9 repelling beads joined by 10 springs into two beads bridged by strands of 3, 3 and 4 springs

Classical beads a to i move in three dimensions. Each of the springs ab, af, ai, bc, cd, de, dg, ef, gh, hi has the energy r²/2, and each of the 36 pairs of beads adds 1/r, r being their distance. Springs can cross. Enclose the lowest energy E₀.

Bounds are rounded outwards (lower ones down, upper ones up), the best c down, and energies in other dimensions up. Gaps come from the printed bounds.

For any w > 0, 1/r ≥ m(w) − wr²/2 with m = (3/2)w^(1/3), and equality at w = 1/r³. Giving each pair a weight w leaves Σ m(w) plus a quadratic form in the positions, with the matrix Ω = L − L(w), where L is the springs' graph Laplacian and L(w) that of the weights. So Ω ⪰ 0 proves E₀ ≥ Σ m(w).

Equal weights. The degrees are 3, 2, 2, 3, 2, 2, 2, 2, 2, and det(λ − L) = λ(λ − 1)²(λ − 3)²(λ² − 5λ + 3)(λ² − 7λ + 11). Its lowest nonzero root, 0.6972, must cover the eigenvalue 9w of L(w), so w = 0.07746 (rounded down) and E₀ ≥ 23.01.

Paths. There are 10, 13, 13 pairs at graph distances D = 1, 2, 3. Try w = c/D³. By Cauchy–Schwarz a pair's r² is at most D times the sum of r² along a shortest path, so it loads each spring there by c/D², shared equally among such paths. The loads, divided by c, are
ai dg: 1 + 3/4 + 5/9 = 2.3056
ab af cd de: 1 + 3/4 + (7/2)/9 = 2.1389
gh hi: 1 + 2/4 + 4/9 = 1.9444
bc ef: 1 + 2/4 + (7/2)/9 = 1.8889
Loads up to 1 keep Ω ⪰ 0, so c ≈ 0.4337. The unrounded c gives m ≈ 1.1354, 0.5677, 0.3785 and E₀ ≥ 23.65. Testing Ω directly allows c = 0.5524, for 25.64.

Free weights. E is convex in the Gram matrix of the beads, so its minimum in 8 dimensions is easy to find, and its unrounded distances give the best w, here rounded down.
pairs | D | r | w | m
ab af cd de | 1 | 1.359 | 0.398 | 1.1034
ai dg | 1 | 1.411 | 0.355 | 1.0621
bc ef | 1 | 1.270 | 0.488 | 1.1809
gh hi | 1 | 1.289 | 0.466 | 1.1629
ac ae bd df | 2 | 2.206 | 0.0931 | 0.6798
ah dh | 2 | 2.390 | 0.0732 | 0.6275
bf ce | 2 | 2.089 | 0.109 | 0.7165
bi cg eg fi | 2 | 2.374 | 0.0747 | 0.6317
gi | 2 | 2.209 | 0.0927 | 0.6789
ad | 3 | 2.378 | 0.0743 | 0.6306
ag di | 3 | 2.691 | 0.0512 | 0.5570
be cf | 3 | 2.444 | 0.0684 | 0.6134
bg ci ei fg | 3 | 2.905 | 0.0407 | 0.5160
bh ch eh fh | 3 | 3.004 | 0.0368 | 0.4989
Ω has the diagonal 1.464, 0.691, 0.691, 1.464, 0.691, 0.691, 0.804, 0.774, 0.804, and exact elimination finds only the positive pivots 1.46, 0.444, 0.180, 0.172, 0.374, 0.007, 0.007, 0.005. So E₀ ≥ 26.869. Weights of 14 digits (<0.01 s) give 26.882686, and with the best of 150 descents in 3D,
26.882686 ≤ E₀ ≤ 26.882687.

Relative to the upper bound, the gap is 14% with equal weights, 12% with paths, 4.6% with the best c and under 0.0001% with free weights. The relaxed optimum spans 3 dimensions (numerically), with Σx² = 9.53, 6.88, 4.36 along its principal axes. The best energies found in 1D (35.3777) and in 2D (28.2057) obey the same bound.